Replacing the long-range repulsion in a 12-dot piece of the triangular lattice by a short-range lower bound

The dots, with one orbital each, lie on a triangular grid:

   1
 2   3           4
   5       6   7
     8   9  10
  11  12

The 17 nearest-neighbour bonds are 1–2–3, 6–7, 8–9–10, 11–12, 1–3, 2–5, 3–5, 4–7, 5–8, 6–9, 6–10, 7–10, 8–11, 8–12 and 9–12. The Hamiltonian is H = −t Σ hᵢⱼ + U Σ nᵢ↑nᵢ↓ + Σ Vᵢⱼnᵢnⱼ, where hᵢⱼ = Σσ (c†ᵢσ cⱼσ + h.c.) hops along a bond. Here t = 1 and U = 6, so energies are in units of t. The last sum has each pair of dots once. At r spacings apart, Vᵢⱼ is 2/r rounded to 0.01.

E₀ is the lowest energy of this finite extended Hubbard model with four electrons. How much of the repulsion can a short-range model keep, while staying below it as an operator?

Bounds are rounded outwards (lower ones down, upper ones up), and the uniform repulsion W is rounded down. Errors come from the printed numbers.

Up to one-body terms the repulsion is ½Σᵢⱼ Vᵢⱼnᵢnⱼ, with Vᵢᵢ = U. Some of its rows are:
dot 1: 6.00, 2.00, 2.00, 0.55, 1.15, 0.76, 0.58, 0.76, 0.67, 0.55, 0.58, 0.55
dot 2: 2.00, 6.00, 2.00, 0.50, 2.00, 0.76, 0.55, 1.00, 0.76, 0.58, 0.76, 0.67
dot 3: 2.00, 2.00, 6.00, 0.67, 2.00, 1.15, 0.76, 1.15, 1.00, 0.76, 0.76, 0.76
dot 4: 0.55, 0.50, 0.67, 6.00, 0.55, 1.15, 2.00, 0.58, 0.76, 1.00, 0.46, 0.55
dot 5: 1.15, 2.00, 2.00, 0.55, 6.00, 1.00, 0.67, 2.00, 1.15, 0.76, 1.15, 1.00
dot 6: 0.76, 0.76, 1.15, 1.15, 1.00, 6.00, 2.00, 1.15, 2.00, 2.00, 0.76, 1.00

Put xᵢ = nᵢ − ρᵢ, with ρ = (0.33, 0.4, 0.32, 0.29, 0.25, 0.29, 0.44, 0.35, 0.34, 0.34, 0.3, 0.35) rounded from the density of H's numerical ground state, so that Σxᵢ = 0; all eigenvalues below are on such neutral vectors. If V − W is positive semidefinite on them, dropping ½x·(V − W)x can only lower the energy. This is Onsager's argument, and it leaves the repulsion W and a one-body potential. The simpler model's ground state, tried in the full H, also gives an upper bound. A uniform on-site W can be as large as V's least eigenvalue, 3.202, whose charge pattern is (0.12, −0.17, −0.10, −0.11, 0.33, −0.24, 0.30, −0.48, 0.54, −0.28, 0.23, −0.15). With W = 3.2, the dropped term's mean in H's numerical ground state is spread over V's eigenvectors as follows.

eigenvalue v | ⟨x²⟩ along it | ½(v − 3.2)⟨x²⟩
3.202 | 0.3266 | 0.0003
3.375 | 0.3156 | 0.028
3.674 | 0.3397 | 0.081
3.848 | 0.3191 | 0.103
3.880 | 0.3082 | 0.105
4.109 | 0.3032 | 0.138
4.324 | 0.2896 | 0.163
4.925 | 0.2450 | 0.211
5.628 | 0.2122 | 0.258
7.884 | 0.1103 | 0.258
8.861 | 0.0759 | 0.215

A small semidefinite program then chooses, for each of three ranges, a W that is positive semidefinite on neutral vectors and makes that mean nearly least, and V − W ⪰ 0 is checked exactly after rounding. The longest-ranged W is not shown. The table has each entry where some W isn't 0.

dot or pair | V | W on-site | W up to one bond
1 | 6.00 | 3.42 | 5.13
2 | 6.00 | 3.86 | 4.89
3 | 6.00 | 3.80 | 4.67
4 | 6.00 | 4.65 | 4.80
5 | 6.00 | 2.60 | 4.18
6 | 6.00 | 3.71 | 4.34
7 | 6.00 | 2.70 | 4.88
8 | 6.00 | 3.27 | 4.59
9 | 6.00 | 2.65 | 4.08
10 | 6.00 | 3.81 | 4.45
11 | 6.00 | 3.50 | 4.94
12 | 6.00 | 3.79 | 4.92
1–2 | 2.00 | 0 | 1.09
1–3 | 2.00 | 0 | 1.03
2–3 | 2.00 | 0 | 0.91
2–5 | 2.00 | 0 | 0.62
3–5 | 2.00 | 0 | 0.57
4–7 | 2.00 | 0 | 0.98
5–8 | 2.00 | 0 | 0.57
6–7 | 2.00 | 0 | 0.74
6–9 | 2.00 | 0 | 0.56
6–10 | 2.00 | 0 | 0.63
7–10 | 2.00 | 0 | 0.83
8–9 | 2.00 | 0 | 0.62
8–11 | 2.00 | 0 | 0.93
8–12 | 2.00 | 0 | 0.95
9–10 | 2.00 | 0 | 0.51
9–12 | 2.00 | 0 | 0.66
11–12 | 2.00 | 0 | 1.14

Each interacting model's energy is certified by Cholesky factorization in every spin sector, in about 2.0 s. The best determinant found, which breaks spin symmetry with |n↑ − n↓| up to 0.40, gives −3.663, which is 0.399 above the last row's upper bound. Errors are measured from that bound, as shares of this correlation energy.

W | largest eigenvalue of V − W | dropped term's mean in H's state | Σ⟨nᵢ↑nᵢ↓⟩ in the simpler model | E₀ ≥ | E₀ ≤ | lower bound's error
none (Hartree) | 8.86 | 6.112 | 0.38 | −10.856 | −2.958 | 1703%
uniform on-site | 5.66 | 1.560 | 0.16 | −5.788 | −3.849 | 433%
on-site | 5.44 | 1.176 | 0.16 | −5.423 | −3.841 | 341%
up to one bond | 2.32 | 0.342 | 0.11 | −4.417 | −4.049 | 89%
up to two bonds | 1.14 | 0.182 | 0.11 | −4.249 | −4.058 | 47%
all of V | 0.00 | 0.000 | 0.10 | −4.063 | −4.062 | –

Cutting V off in the fluctuations x, while keeping the one-body potential, isn't safe. Taking U alone or U and the bonds' Vᵢⱼ as W leaves least eigenvalues of −2.80 and −2.87 in V − W, and gives energies of about −1.743 and −3.791, both above E₀.